A Delsarte–Yudin test of the axes through a Reed–Solomon code of length 7 and dimension 2 over GF(7) as a ground state of 1/r⁶ on ℝP⁴¹

N = 49 undirected axes in ℝ⁴² act as classical particles. Two at an angle θ have the distance r = sin θ. The energy E sums 1/r⁶ over all 1176 pairs, and E₀ is its minimum. The candidate is the axes through the values of all polynomials of degree below 2 over GF(7) at 7 fixed points, with each symbol replaced by a vertex of a regular simplex in ℝ⁶ centred at 0 and the whole vector normalized.

Bounds are rounded outwards (lower ones down, upper ones up). Unlike other decimals, differences from a bound (also as percentages) use its printed value.

Words that differ in w places have the inner product 1 − (1/6)w. Any 2 symbols determine a word, so inclusion–exclusion counts its partners as 42 at w = 6, 6 at w = 7. For axes these inner products are squared.

With t = cos²θ, a pair has f(t) = 1/(1 − t)³. The zonal polynomials of ℝP⁴¹ are P₁ = (42t − 1)/41, P₂ = (2024t² − 264t + 3)/1763, P₃ = (7360t³ − 2208t² + 138t − 1)/5289, … Decimals are calculated from unrounded values, and then rounded.
t | partners n | f | P₁ | P₂ | P₃
0 | 42 | 1 | −1/41 | 3/1763 | −1/5289
1/36 | 6 | 46656/42875 | 1/246 | −449/285606 | 1877/7711362
So E/N = ½ Σ n f = 1040343/42875. The candidate's structure factors S_k = 1 + Σ n P_k are S₁ = 0, S₂ = 50554/47601, S₃ = 0.99352, so it's a 1-design. Any configuration's S_k are sums of squares, and for h = Σ c_k P_k,
2E/N = 49c₀ − h(1) + Σ n (f − h) + Σ_(k≥1) c_k S_k.
A bound needs h ≤ f and c₁, c₂, … ≥ 0.

Interpolating f at its own 0, 1/36, 1/36 gives Newton coefficients 1, 136116/42875, 6.592165, and h = 1.08193 + 3.759748 P₁ + 5.742089 P₂. It proves E₀/N ≥ 21.215, and misses the candidate by (c₂S₂)/2 ≈ 3.05.

With S₁ = 0 the 48 partners have the mean t = 1/288, so Jensen's inequality suggests a tangent nearby. At t = 1/200, f = 1.015151 and f′ = 3.060758, so the tangent is h = 1.072723 + 2.987882 P₁. The slack f − h = (40000/1568239201)(t − 1/200)²(239201 − 319600t + 120000t²)/(1 − t)³ is nonnegative on [0, 1). Hence E₀/N ≥ (49c₀ − h(1))/2 ≈ (49 × 1.072723 − 4.060605)/2, and
24.2514 ≤ E₀/N ≤ 24.2646.

These bounds differ by 0.0132, which is 0.76% of the 1.74 saved over random positions. Of the slack, 24.3% comes from t = 0 and 75.7% from t = 1/36. The candidate is not a ground state: numerical descent reaches a verified E/N ≤ 24.2531, which is below the candidate's E/N by 0.0115, or 87% of the gap. So 24.2514 ≤ E₀/N ≤ 24.2531.